Symmetry sectors of hard-core bosons on a bow tie

The bonds ⟨ij⟩ are 1–2, 1–3, 2–3, 3–4, 3–5, 4–5. N bosons, at most one to a site, have H = Σ [V nᵢnⱼ + t(bᵢ†bⱼ + bⱼ†bᵢ)]. Enclose the lowest eigenvalue E₀, and find its symmetry, for
  (a) N = 3; t = 1; V = 8
  (b) N = 3; t = 2 on 1–2, 4–5 and 1 elsewhere; V = 6 on 1–2, 4–5 and −1 elsewhere

Bounds are rounded outwards (lower ones down, upper ones up), and the distance from E₀ to the levels of any other sector is rounded down.

(a) Split the 10 states by their signs under the site swap (1 2)(4 5) and the site swap (1 4)(2 5). In a sector, the amplitudes of a few configurations fix the rest, and each row below gives Hψ at one of them.

Sector (+ +), on 11100, 11010, 10110, 10101: [[24, 2, 0, 0], [1, 9, 1, 1], [0, 2, 16, 2], [0, 2, 2, 16]]. Its characteristic polynomial is x⁴ − 65x³ + 1518x² − 15012x + 52584 = (x − 14)(x³ − 51x² + 804x − 3756). At x = 8.4 − u, x³ − 51x² + 804x − 3756 is −(u³ + 25.8u² + 158.88u + 8.256), which has no zero for u ≥ 0, and at x = 8.5 it has the other sign, 7.375. The factor x − 14 vanishes at 14. So the lowest root lies between 8.4 and 8.5.

Sector (+ −), on 11100, 11010: [[24, 2], [1, 9]]. Each diagonal entry, less the sizes of the rest of its row, gives the start of a Gershgorin disc: 22, 8. So no level is below 8.

Sector (− +), on 11010, 10110: [[7, 1], [2, 16]]. Its polynomial is x² − 23x + 110. The lowest root is 23/2 − √89/2 ≈ 6.7830.

Sector (− −), on 11010, 10101: [[7, −1], [−2, 16]]. Its polynomial is that of (− +).

So E₀ = 23/2 − √89/2 ≈ 6.7830, in sectors (− +) and (− −). Every level of the other sectors is at least 1.21 higher. A bound from the fully symmetric sector alone would have been false.

(b) Split the 10 states by their signs under the site swap (1 2)(4 5) and the site swap (1 4)(2 5).

Sector (+ +), on 11100, 11010, 10110, 10101: [[4, 2, 0, 0], [1, 8, 1, 1], [0, 2, −2, 4], [0, 2, 4, −2]]. Its polynomial is x⁴ − 8x³ − 34x² + 256x − 264 = (x + 6)(x³ − 14x² + 50x − 44). At x = 1 − u, x³ − 14x² + 50x − 44 is −(u³ + 11u² + 25u + 7). The lowest root is −6.

Sector (+ −), on 11100, 11010: [[4, 2], [1, 8]]. Gershgorin's discs start at 2, 7. So no level is below 2.

Sector (− +), on 11010, 10110: [[4, 1], [2, −2]]. Gershgorin's discs start at 3, −4. So no level is below −4.

Sector (− −), on 11010, 10101: [[4, −1], [−2, −2]]. Gershgorin's discs start at 3, −4. So no level is below −4.

So E₀ = −6, in sector (+ +). Every level of the other sectors is at least 2.00 higher.